Two-electron density-matrix bounds for As₂⁺ at 3.7 Å, (9e, 8o)

The bond is stretched from 2.19 to 3.7 Å. H is the Coulomb Hamiltonian of 9 electrons in the 8 natural orbitals of a ²Ag CASSCF/cc-pVDZ solution, with 28 inner orbitals (7 ag, 1 b₁g, 3 b₂g, 3 b₃g, 1 au, 7 b₁u, 3 b₂u, 3 b₃u) kept full. This finite model is defined by its integrals in double precision, and its lower bounds say nothing about the continuum.

Orbitals (D2h labels; main atomic weights):
1 (ag): mainly s (σ); As 4s 98%
2 (b₁u): mainly s (σ); As 4s 99%
3 (b₂u), 4 (b₃u): π; As 4p 100%
5 (ag): σ; As 4p 99%
6 (b₂g), 7 (b₃g): π*; As 4p 100%
8 (b₁u): σ*; As 4p 99%

The determinant Φ with occupations |22221000⟩ and unpaired spins up lies at −4467.7239 hartree. E is H's lowest doublet eigenvalue, in millihartree (mEh) from there, and −E will be called the correlation energy. How closely does each positivity condition bound E, and what does it forbid?

Energy bounds are rounded outwards (lower ones down, upper ones up). The gaps and percentages that follow come from the printed numbers, and are rounded down where marked ≥.

⟨H⟩ is linear in the one- and two-electron density matrices (the moments), so its minimum under conditions that every state obeys is a lower bound, here certified in interval arithmetic. The minimizing moments are called the optimum. With annihilators a, occupations n = a†a and their total N, ⟨B†B⟩ ≥ 0 for any linear combination B of monomials aa (D), a†a† (Q) or a†a (G). For aaa (T1) or a†aa (T2), the three-electron terms cancel in ⟨B†B + BB†⟩ ≥ 0. With S_z = S = 1/2, the sum rules are ⟨X(N↑ − 5)⟩ = ⟨X(N↓ − 4)⟩ = ⟨XS₊⟩ = 0 for X = 1 or a†a. They fix 10 ↑↑, 20 ↑↓ and 6 ↓↓ electron pairs, and 3, 12 and 6 hole pairs. The 480 distinct moments fill blocks of these sizes.
operators | Ag | B₁g | B₂g | B₃g | Au | B₁u | B₂u | B₃u
D, Q, ΔS_z = 0 | 12 | 4 | 8 | 8 | 4 | 12 | 8 | 8
D, Q, ΔS_z = ±1 | 2 | 2 | 4 | 4 | 2 | 6 | 4 | 4
G, ΔS_z = 0 | 24 | 8 | 16 | 16 | 8 | 24 | 16 | 16
G, ΔS_z = ±1 | 12 | 4 | 8 | 8 | 4 | 12 | 8 | 8
T1, ΔS_z = ±1/2 | 32 | 24 | 28 | 28 | 24 | 32 | 28 | 28
T1, ΔS_z = ±3/2 | 6 | 8 | 7 | 7 | 8 | 6 | 7 | 7
T2, ΔS_z = ±1/2 | 112 | 72 | 92 | 92 | 72 | 112 | 92 | 92
T2, ΔS_z = ±3/2 | 32 | 24 | 28 | 28 | 24 | 32 | 28 | 28

H couples Φ by V = 214 mEh to a function with occupations |22111110⟩ that lies Δ = 301 above it, so those two alone reach about Δ/2 − √(V² + Δ²/4) = −111. Full CI (308 ²Ag functions) gives a state Ψ with the leading weights |22221000⟩ 0.245, |22111110⟩ 0.216, |22201200⟩ 0.166, |22021020⟩ 0.166, |22001220⟩ 0.117, |22210101⟩ 0.021 and occupations 1.989, 1.981, 1.137, 1.137, 0.938, 0.863, 0.863, 0.092. With such a weight, Φ may lie well above the Hartree–Fock determinant, which would make relative gaps look smaller. Another doublet lies only about 7.5 mEh higher, so an optimum may resemble a mixture of states more than Ψ. Ψ proves E ≤ −285.2 and is numerically exact, so a lower bound's gap to that is its own slack. Among cheaper upper bounds, CISD (44 functions) gives −233, CISDT (128 functions) gives −236 and CISDTQ (240 functions) gives −282.6, with excitations counted by orbital occupations.

In the ladder, Pauli caps each spin orbital at one electron. An eigenvalue is the least value of a condition's mean square over B with coefficients of norm 1, and the last column has those below −10⁻⁵ of the next two conditions, at each optimum.
conditions | E ≥ | gap | gap over −E | seconds | eigenvalues
D | −6306 | 6020.8 | 2111% | 0.1 | Q −3.5, G −16
D+Pauli | −4145 | 3859.8 | 1353% | 0.2 | Q −1.0, G −6.4
DQ | −1804 | 1518.8 | 533% | 0.2 | G −2.5, T1 −0.50
DG | −384.6 | 99.4 | 35% | 0.3 | Q −0.15, T1 −0.13
DQG | −325.7 | 40.5 | 14% | 0.3 | T1 −0.070, T2 −0.12
DQG+T1 | −319.5 | 34.3 | 12% | 0.6 | T2 −0.063
DQG+T2 | −313.6 | 28.4 | 10% | 2.8 | T1 −0.015
DQG+T1+T2 | −311.9 | 26.7 | 9.4% | 3.0 | –

D alone lets orbital 2 [mainly s (σ)] hold 4.44 electrons, and Pauli closes 36% of the D gap.

The D+Pauli optimum violates Q, for example on orbitals 1, 2 [mainly s (σ)]. Take B₁ = a†₁↓a†₂↑ and B₂ = a†₁↑a†₂↓.
rounded mean of | Ψ | D+Pauli
B₁†B₁ = (1−n₁↓)(1−n₂↑) = 1 − n₁↓ − n₂↑ + n₁↓n₂↑ | 0.003 | 0.594
B₂†B₂ = (1−n₁↑)(1−n₂↓) = 1 − n₁↑ − n₂↓ + n₁↑n₂↓ | 0.002 | 0.578
B₁†B₂ = a₂↑a₁↓a†₁↑a†₂↓ = a†₁↑a†₂↓a₂↑a₁↓ | −0.002 | 1.569
In the last column the cross term's size exceeds the Cauchy–Schwarz limit √(0.594×0.578) = 0.586. For B = B₁ − B₂, ⟨B†B⟩ = 0.594 + 0.578 − 2×1.569 = −1.966, against 0.009 in Ψ. In all, Q closes 61% of the D+Pauli gap. Imposing this 2×2 block alone gives E ≥ −3912, or 10% of the gain from Q. All of Q on these 2 orbitals gives E ≥ −3680, or 20% of that gain.

The DQ optimum violates G, for example on orbitals 3 [π] and 7 [π*]. For B = a†₃↓a₇↓, B†B = (1−n₃↓)n₇↓ = n₇↓ − n₃↓n₇↓ has the mean 0.353 in Ψ, but −1.000 in that optimum. In all, G closes 97% of the DQ gap. Imposing this inequality alone gives E ≥ −1796, or 0.5% of the gain from G. All of G on these 2 orbitals gives E ≥ −1795, or 0.6% of that gain.

The DG optimum violates Q, for example on orbitals 1, 2 [mainly s (σ)], 5 [σ] and 8 [σ*]. Take B₁ = a†₅↓a†₈↑ and B₂ = a†₁↓a†₂↑.
rounded mean of | Ψ | DG
B₁†B₁ = (1−n₅↓)(1−n₈↑) = 1 − n₅↓ − n₈↑ + n₅↓n₈↑ | 0.956 | 0.167
B₂†B₂ = (1−n₁↓)(1−n₂↑) = 1 − n₁↓ − n₂↑ + n₁↓n₂↑ | 0.003 | 0.009
B₁†B₂ = a₈↑a₅↓a†₁↓a†₂↑ = a†₁↓a†₂↑a₈↑a₅↓ | −0.053 | −0.090
In the last column the cross term's size exceeds the Cauchy–Schwarz limit √(0.167×0.009) = 0.039. For B = B₁ + 2B₂, ⟨B†B⟩ = 0.167 + 4×0.009 − 4×0.090 = −0.157, against 0.756 in Ψ. In all, Q closes 59% of the DG gap. Imposing this 2×2 block alone gains next to nothing. All of Q on these 4 orbitals gives E ≥ −380.1, or 7.6% of the gain from Q.

The DQG optimum violates T1, for example on orbitals 3 [π] and 7 [π*]. For B = a₇↓a₇↑a₃↑ (braces are anticommutators), {B†, B} = n₃↑n₇↑n₇↓ + (1−n₃↑)(1−n₇↑)(1−n₇↓) = 1 − n₃↑ − n₇↑ − n₇↓ + n₃↑n₇↑ + n₃↑n₇↓ + n₇↑n₇↓ has the rounded mean 0.000 in Ψ, but −0.027 in that optimum. In all, T1 closes 15% of the DQG gap. Imposing this inequality alone gains next to nothing. All of T1 on these 2 orbitals gains next to nothing.

The DQG optimum violates T2, for example on orbitals 3, 4 [π] and 6, 7 [π*]. Take B₁ = a†₄↑a₇↓a₇↑, B₂ = a†₄↑a₃↓a₃↑ and B₃ = a†₆↑a₇↓a₃↑.
rounded mean of | Ψ | DQG
{B₁†, B₁} = (1−n₄↑)n₇↑n₇↓ + n₄↑(1−n₇↑)(1−n₇↓) = n₄↑ − n₄↑n₇↑ − n₄↑n₇↓ + n₇↑n₇↓ | 0.390 | 0.418
{B₂†, B₂} = n₃↑n₃↓(1−n₄↑) + (1−n₃↑)(1−n₃↓)n₄↑ | 0.354 | 0.268
{B₃†, B₃} = n₃↑(1−n₆↑)n₇↓ + (1−n₃↑)n₆↑(1−n₇↓) | 0.042 | 0.020
{B₁†, B₂} = [(1−n₄↑) + n₄↑]a†₇↑a†₇↓a₃↓a₃↑ = a†₇↑a†₇↓a₃↓a₃↑ | −0.365 | −0.215
{B₁†, B₃} = [n₇↓ + (1−n₇↓)]a†₆↑a†₇↑a₄↑a₃↑ = a†₆↑a†₇↑a₄↑a₃↑ | −0.114 | 0.067
{B₂†, B₃} = [n₃↑ + (1−n₃↑)]a†₃↓a†₆↑a₇↓a₄↑ = a†₃↓a†₆↑a₇↓a₄↑ | 0.113 | 0.097
For B = B₁ + B₂ − 2B₃, the last column gives ⟨B†B + BB†⟩ = 0.418 + 0.268 + 4×0.020 − 2×0.215 − 4×0.067 − 4×0.097 = −0.320, against 0.186 in Ψ. In all, T2 closes 30% of the DQG gap. Imposing this 3×3 block alone gains next to nothing. All of T2 on these 4 orbitals gains next to nothing.

The DQG+T1 optimum violates T2, for example on orbitals 3, 4 [π] and 6, 7 [π*]. Take B₁ = a†₄↓a₇↓a₇↑ and B₂ = a†₆↓a₇↓a₃↑.
rounded mean of | Ψ | DQG+T1
{B₁†, B₁} = (1−n₄↓)n₇↑n₇↓ + n₄↓(1−n₇↑)(1−n₇↓) = n₄↓ − n₄↓n₇↑ − n₄↓n₇↓ + n₇↑n₇↓ | 0.384 | 0.323
{B₂†, B₂} = n₃↑(1−n₆↓)n₇↓ + (1−n₃↑)n₆↓(1−n₇↓) | 0.046 | 0.009
{B₁†, B₂} = [n₇↓ + (1−n₇↓)]a†₆↓a†₇↑a₄↓a₃↑ = a†₆↓a†₇↑a₄↓a₃↑ | 0.124 | 0.106
In the last column the cross term's size exceeds the Cauchy–Schwarz limit √(0.323×0.009) = 0.054. For B = B₁ − 3B₂, ⟨B†B + BB†⟩ = 0.323 + 9×0.009 − 6×0.106 = −0.232, against 0.054 in Ψ. In all, T2 closes 22% of the DQG+T1 gap. Imposing this 2×2 block alone gains next to nothing. All of T2 on these 4 orbitals gains next to nothing.

The optima's moments, here and above, are uncertified. In this selection, n with no arrow counts both spins, and S is an orbital's spin.
rounded mean of | Ψ | DQG+T1+T2 | DQG+T1 | DQG | DQ
n₁ | 1.989 | 1.986 | 1.979 | 1.968 | 1.498
n₂ | 1.981 | 1.983 | 1.976 | 1.966 | 1.487
n₃, n₄ | 1.137 | 0.991 | 1.005 | 1.017 | 1.000
n₅ | 0.938 | 1.293 | 1.302 | 1.337 | 1.004
n₆, n₇ | 0.863 | 0.647 | 0.654 | 0.635 | 1.000
n₈ | 0.092 | 0.463 | 0.424 | 0.425 | 1.010
a†₇↑a†₇↓a₃↓a₃↑ | −0.365 | −0.248 | −0.213 | −0.215 | −0.264
a†₈↑a†₈↓a₂↓a₂↑ | −0.054 | −0.030 | −0.047 | −0.053 | 0.006
a†₈↑a†₈↓a₁↓a₁↑ | −0.044 | −0.017 | −0.026 | −0.037 | 0.001
S₃·S₄ | −0.113 | −0.040 | −0.031 | −0.038 | 0.212
S₃·S₆ | −0.107 | −0.025 | −0.077 | −0.082 | −0.410

So −311.9 ≤ E ≤ −285.2. CISD provably holds at least 233/325.7 ≥ 71.5% of the correlation energy by DQG, and 233/311.9 ≥ 74.7% by DQG+T1+T2.